Building a superpotential for the Cornell potential for strangeonium, one function at a time

In the continuum in three dimensions, H = −2∇² + V(r), in GeV and GeV⁻¹, for two quarks of mass 0.5, with V(r) = −0.25/r + 0.15r. Bound the lowest level E with ℓ = 0 and with ℓ = 1 by factorizing H. Errors are relative to the kinetic energy.

Bounds are rounded outwards (lower ones down, upper ones up). Errors come from the printed numbers, unless stated otherwise.

For ℓ = 0 and any φ(r), let A = d/dr − 1/r + φ. On reduced radial functions H = 2A†A + L, where L = V + 2(φ′ + 2φ/r − φ²), so E ≥ inf L (Barta), as A†A ≥ 0. If the solution of Au = 0 has a finite norm and energy, it gives the upper bound ⟨L⟩. Maximizing inf L is a convex problem. Of 32 candidate terms, each step adds the one that does best and can be rounded and proved in interval arithmetic, with near ties going to the shorter formula. A few of the others, picked by rank, are compared with it, using unrounded and uncertified optima. The tables give each step's bounds, L at a few radii, and the time to round and prove the lower bound. Errors are measured from the middle of the node count's interval.

1. Alone, √(1 + r) leaves an error of 21%. Using a constant instead would make it 2.5 times as large, and using 1/(10 + r) instead would make it 3.4 times as large. With φ = 0.19√(1 + r), L = −0.25/r − 0.0722 + 0.0778r + 0.76√(1 + r)/r + 0.19/√(1 + r) ≥ 0.677, tightest at r ≈ 3.3. Here u = r exp(−19(1 + r)^(3/2)/150).
2. Adding r/√(100 + r²) removes 93% of the error. That gain would be 99% as large with e^(−0.1r), 81% with a constant and under 1% with 1/r. With φ = 0.09√(1 + r) + 0.597r/√(100 + r²), L = −0.25/r − 0.0162 + 0.1338r + 0.36√(1 + r)/r + 0.09/√(1 + r) − 0.21492r√(1 + r)/√(100 + r²) + 3.582/√(100 + r²) − 0.712818r²/(100 + r²) − 1.194r²/(100 + r²)^(3/2) ≥ 0.7363, tightest at r ≈ 2.1 and 5.7. Here u = r exp(−0.06(1 + r)^(3/2) − 0.597√(100 + r²)).
3. Adding e^(−0.1r) removes 81% of the error. That gain would be 98% as large with 1/(10 + r), 62% with r/(4 + r²) and under 1% with 1/r. With φ = 0.2√(1 + r) + 0.1786r/√(100 + r²) − 0.1375e^(−0.1r), φ′ = 0.1/√(1 + r) + 17.86/(100 + r²)^(3/2) + 0.01375e^(−0.1r) and L ≥ 0.73978, tightest at r ≈ 2.2 and 5.5.
4. Adding a constant removes 92% of the error. That gain would be 95% as large with r/√(1 + r²). With φ = 0.09√(1 + r) − 0.46r/√(100 + r²) − 1.26896e^(−0.1r) + 1.24149, φ′ = 0.045/√(1 + r) − 46/(100 + r²)^(3/2) + 0.126896e^(−0.1r) and L ≥ 0.740539, tightest at r ≈ 3.5 and 7.2.
5. Adding 1/√r removes 49% of the error. That gain would be 95% as large with 1/r. With φ = 0.11√(1 + r) − 0.395r/√(100 + r²) − 1.12542e^(−0.1r) + 1.07604 + 0.000712/√r, φ′ = 0.055/√(1 + r) − 39.5/(100 + r²)^(3/2) + 0.112542e^(−0.1r) − 0.000356/r^(3/2) and L ≥ 0.74057, tightest at r ≈ 1.5, 3.3 and 6.8.

A validated node count gives 0.740601855 < E < 0.740601856, with a kinetic energy near 0.310.
step | lower | error | upper | error | L(0.5) | L(1.9) | L(3.3) | L(5.2) | L(9) | time
1 | 0.677 | 21% | 0.7456 | 1.6% | 1.483 | 0.737 | 0.678 | 0.725 | 0.927 | 10 ms
2 | 0.7363 | 1.4% | 0.740654 | 0.017% | 0.8485 | 0.7366 | 0.7386 | 0.7367 | 0.7681 | 30 ms
3 | 0.73978 | 0.27% | 0.7406043 | 0.00079% | 0.7543 | 0.73988 | 0.74023 | 0.73982 | 0.7517 | 60 ms
4 | 0.740539 | 0.020% | 0.740601901 | 0.000015% | 0.74202 | 0.740561 | 0.740545 | 0.740616 | 0.741413 | 0.1 s
5 | 0.74057 | 0.010% | 0.740601905 | 0.000016% | 0.740760 | 0.740577 | 0.740571 | 0.740615 | 0.74167 | 0.2 s

Refitting without one term multiplies the final unrounded error by 17 (√(1 + r)), 6.4 (r/√(100 + r²)), 8.0 (e^(−0.1r)), 6.7 (a constant) and 1.8 (1/√r). At step 5 the dual optimum (uncertified), the lowest-energy distribution that these terms can't rule out, puts probabilities 0.008, 0.229, 0.579 and 0.184 at r ≈ 0.301, 1.57, 3.27 and 6.75. Its ⟨r⟩ ≈ 3.50 and ⟨V⟩ ≈ 0.430 compare with the true 3.50 and 0.431.

For ℓ = 1, L = V + 2(φ′ + 4φ/r − φ²).

1. Alone, √(1 + r) leaves an error of 12%. Using a constant instead would make it 2.5 times as large, and using 1/(20 + r) instead would make it 3.2 times as large. With φ = 0.18√(1 + r), L = −0.25/r − 0.0648 + 0.0852r + 1.44√(1 + r)/r + 0.18/√(1 + r) ≥ 1.089, tightest at r ≈ 4.8. Here u = r² exp(−0.12(1 + r)^(3/2)).
2. Adding r/(400 + r²) removes 95% of the error. That gain would be 99% as large with r e^(−0.0025r²). With φ = 0.07√(1 + r) + 22.8r/(400 + r²), L = −0.25/r − 0.0098 + 0.1402r + 0.56√(1 + r)/r + 0.07/√(1 + r) − 6.384r√(1 + r)/(400 + r²) + 228/(400 + r²) − 1130.88r²/(400 + r²)² ≥ 1.1382, tightest at r ≈ 3.3 and 7.3. Here u = r² (400 + r²)^(−11.4) exp(−7(1 + r)^(3/2)/150).
3. Adding e^(−0.05r) removes 75% of the error. That gain would be 97% as large with 1/(20 + r). With φ = 0.197√(1 + r) + 7.29r/(400 + r²) − 0.1657e^(−0.05r), φ′ = 0.0985/√(1 + r) − 7.29(20 + r)(r − 20)/(400 + r²)² + 0.008285e^(−0.05r) and L ≥ 1.14018, tightest at r ≈ 3.6 and 7.3.

A validated node count gives 1.14085491 < E < 1.14085492, with a kinetic energy near 0.417.
step | lower | error | upper | error | L(1) | L(3.3) | L(5) | L(7.1) | L(10) | time
1 | 1.089 | 12% | 1.1456 | 1.1% | 1.934 | 1.132 | 1.090 | 1.145 | 1.294 | 10 ms
2 | 1.1382 | 0.64% | 1.140891 | 0.0087% | 1.2609 | 1.1384 | 1.1401 | 1.1383 | 1.1542 | 30 ms
3 | 1.14018 | 0.16% | 1.1408575 | 0.00062% | 1.1658 | 1.14028 | 1.14052 | 1.14020 | 1.14459 | 80 ms

At step 2 the dual optimum (uncertified), the lowest-energy distribution that these terms can't rule out, puts probabilities 0.53 and 0.47 at r ≈ 3.44 and 7.15. Its ⟨r⟩ ≈ 5.18 and ⟨V⟩ ≈ 0.723 compare with the true 5.19 and 0.724.

These factorizations alone put the excitation energy between 0.39957 and 0.40029.